Sum-rule bounds on the Van Vleck susceptibility of CaH₃⁻

CaH₃⁻ is trigonal planar, in the yz plane with one bond along z. It has Ca–H = 2.13 Å. Ĥ is the Coulomb Hamiltonian of 6 electrons (18 more are frozen) in 6 orbitals: 4a₁′² 3e′⁴ of Hartree–Fock (RHF) in def2-TZVPD, and the 3 virtual combinations spanning their coupled response to a magnetic field along z. Its rounded integrals define a finite-basis problem, not the continuum one. Energies are in Eh, with totals counted from E(RHF) = −678.453 Eh. The Fock levels are 4a₁′ −0.190 (64% on H), 3e′ −0.153 (73% on H), v₁ 0.296, v₂ 0.306 and v₃ 0.616. Percentages are uncertified weights of orbitals on sets of like atoms and, below, of vectors in excitations i → a of the RHF determinant (only the largest are listed).

ψ is the lowest of 52 ¹A₁ states (in C₂v). An excited state n, at ω above it, has strength s = |⟨n|L_z|ψ⟩|², with the electrons' angular momentum taken about the centre of nuclear charge. Bound ξ_zz = ½Σs/ω in atomic units, from the sums m_k = Σsωᵏ, which are expectation values in ψ, and a sharp floor under ω. Bounds are rounded outwards. Widths are taken from the printed bounds; other table entries, intermediate steps and diagnostics use unrounded values.

L_z takes ψ into 43 excited ¹A₂ states, as 50% 3e′ → v₁, 16% 4a₁′ → v₃ and 14% 4a₁′ → v₂. The lowest (61% 3e′ → v₁) has ω ≥ Δ = 0.245. Both ψ and Δ come from an untimed diagonalization, and are then verified. The sums are m₀ = 6.65980, m₁ = 2.15069, m₂ = 0.839380 and m₃ = 0.395776. Putting every ω at Δ gives Unsöld's ξ_zz ≤ ½m₀/Δ = 3.3299/0.245 ≈ 13.6. The mean is a₁ = m₁/m₀ = 0.32294, so by convexity ξ_zz ≥ 3.3299/0.32294 ≈ 10.3. With the variance b₁² = m₂/m₀ − a₁² ≈ 0.02175, the worst case is a 2×2 matrix with elements a₁, b₁ and a* that has one level at Δ. That needs a* = 0.245 + 0.02175/(0.32294 − 0.245) ≈ 0.5241, so ξ_zz ≤ 3.3299/(0.32294 − 0.02175/0.5241) ≈ 11.9. From m₃ the true element is a₂ ≈ 0.5380, and 3.3299/(0.32294 − 0.02175/0.5380) ≈ 11.786 is a lower bound again. In general the sums through m_2k fix k Lanczos steps, and ξ_zz = ½m₀/(a₁ − b₁²/(a₂ − b₂²/…)). As the derivatives of 1/ω alternate in sign, this is too low when cut off after a_k (Gauss), and too high when closed by the a* that puts a pole at Δ (Radau):
k | a_k | b_k | a* | ξ_zz ≥ | ≤ | width/middle
1 | 0.3229 | 0.1475 | 0.5241 | 10.3 | 11.9 | 14%
2 | 0.5380 | 0.02805 | 0.3014 | 11.7868 | 11.7951 | 0.070%
3 | 0.5254 | 0.2819 | 0.5997 | 11.7915 | 11.7932 | 0.014%

The 3 steps take 0.2 ms. At k = 2, Gauss puts the rounded strengths 5.292 at 0.248 and 1.368 at 0.613, and Radau 4.939 at 0.245, 0.376 at 0.302 and 1.344 at 0.615. The uncertified spectrum's main lines are 4.96 at 0.246 (61% 3e′ → v₁), 0.307 at 0.283 (66% 3e′ → v₂) and 1.14 at 0.606 (76% 3e′ → v₃). Radau's pole at Δ gives 85% of its bound, and the real level 86% of ξ_zz. The upper side has 28% of the unrounded slack.

For comparison, coupled Hartree–Fock with all electrons and all of def2-TZVPD gives ξ_zz = 12.4 (uncertified). Adding the diamagnetic term −¼⟨Σ(x² + y²)⟩ = −19.01519 of all electrons to the last row puts the magnetizability along z, in this space and about this origin, in [−7.224, −7.221].